The band edge of a layered potential

(a) A particle on the line has H = −d²/dx² + V (ħ²/2m = 1). V is periodic, and each period has layers of widths w = (1, 1/2, 1/2) and heights h = (0, 2, 3). Enclose the bottom E₀ of the spectrum.
(b) As in (a), with h = (0, 6, 3).
(c) As in (a), with h = (0, 10, 3).

Bounds are rounded outwards (lower ones down, upper ones up), the free gap is rounded down, and the rank-one test's sum is rounded up. Percentages come from the rounded numbers as printed.

(a) The bottom belongs to a periodic function, and H ≥ V + W′ − W² for any W. The mean of V is μ = (1 + 3/2)/2 = 5/4, an upper bound. With W′ = μ − V, W passes the interfaces at 0, 5/4, 7/8, 0 plus a constant, so centring it gives E₀ ≥ 5/4 − (5/8)² = 55/64 > 0.85937.

On one period −d²/dx² ≥ Δ(1 − |1⟩⟨1|), with Δ ≤ 4π²/(Σw)², the free gap, and |1⟩ the normalized constant. By Cauchy–Schwarz, H ≥ E if E < Δ and Σw/(h + Δ − E) ≤ Σw/Δ. Here π² > 19/2 = Δ, and E = 43/40 passes the rank-one test: 40/337 + 20/417 + 20/457 ≤ 0.21042 ≤ 4/19. So E₀ ≥ 43/40 = 1.075.

For an upper bound let g be periodic with mean zero and g″ = V − μ, so that ∫Vg = −∫g′². At depth t in each layer, the first-order correction is
  g = −1/32 + 11t/16 − 5t²/8: ∫g′² = 103/768, ∫g² = 41/3072
  g = 1/32 − 9t/16 + 3t²/8: ∫g′² = 39/512, ∫g² = 93/20480
  g = −5/32 − 3t/16 + 7t²/8: ∫g′² = 97/1536, ∫g² = 569/61440
In all ∫g′² = 35/128, ∫g² = 139/5120 and ∫(V − μ)g² = 3/1024. So 1 + g gives E₀ ≤ 5/4 + (−35/128 + 3/1024)/(2 + 139/5120) = 46355/41516 < 1.11656.

So 1.07500 ≤ E₀ ≤ 1.11656, a gap of 31% of the depth below V's mean (0.134). Numerically (uncertified) E₀ ≈ 1.116309. On the same scale the lower bounds 0.85937 and 1.07500 miss it by 192% and 31%, and the upper bounds 1.25000 and 1.11656 by 100% and 0.19%.

(b) The mean of V is μ = (3 + 3/2)/2 = 9/4, an upper bound. With W′ = μ − V, W passes the interfaces at 0, 9/4, 3/8, 0 plus a constant, so centring it gives E₀ ≥ 9/4 − (9/8)² = 63/64 > 0.984.

Here π² > 19/2 = Δ, and E = 5/3 passes the rank-one test: 6/47 + 3/83 + 3/65 ≤ 0.20996 ≤ 4/19. So E₀ ≥ 5/3 > 1.666.

At depth t in each layer, the first-order correction is
  g = 3/32 + 15t/16 − 9t²/8: ∫g′² = 117/256, ∫g² = 231/5120
  g = −3/32 − 21t/16 + 15t²/8: ∫g′² = 111/512, ∫g² = 153/4096
  g = −9/32 + 9t/16 + 3t²/8: ∫g′² = 147/512, ∫g² = 243/20480
In all ∫g′² = 123/128, ∫g² = 483/5120 and ∫(V − μ)g² = 243/5120. So 1 + g gives E₀ ≤ 9/4 + (−123/128 + 243/5120)/(2 + 483/5120) = 77799/42892 < 1.814.

So 1.666 ≤ E₀ ≤ 1.814, a gap of 33% of the depth below V's mean (0.442). Numerically (uncertified) E₀ ≈ 1.8077. On the same scale the lower bounds 0.984 and 1.666 miss it by 186% and 32%, and the upper bounds 2.250 and 1.814 by 100% and 1.4%.

(c) The mean of V is μ = (5 + 3/2)/2 = 13/4, an upper bound. With W′ = μ − V, W passes the interfaces at 0, 13/4, −1/8, 0 plus a constant, so centring it gives E₀ ≥ 13/4 − (27/16)² = 103/256 > 0.402.

Here π² > 19/2 = Δ, and E = 2 passes the rank-one test: 2/15 + 1/35 + 1/21 ≤ 0.2096 ≤ 4/19. So E₀ ≥ 2.

At depth t in each layer, the first-order correction is
  g = 7/32 + 19t/16 − 13t²/8: ∫g′² = 823/768, ∫g² = 1597/15360
  g = −7/32 − 33t/16 + 27t²/8: ∫g′² = 279/512, ∫g² = 2173/20480
  g = −13/32 + 21t/16 − t²/8: ∫g′² = 1201/1536, ∫g² = 1241/61440
In all ∫g′² = 307/128, ∫g² = 1179/5120 and ∫(V − μ)g² = 1911/5120. So 1 + (3/4)g gives E₀ ≤ 13/4 + (−4605/2048 + 17199/81920)/(2 + 10611/81920) < 2.293.

So 2.000 ≤ E₀ ≤ 2.293, a gap of 30% of the depth below V's mean (0.972). Numerically (uncertified) E₀ ≈ 2.2777. On the same scale the lower bounds 0.402 and 2.000 miss it by 193% and 29%, and the upper bounds 3.250 and 2.293 by 100% and 1.6%.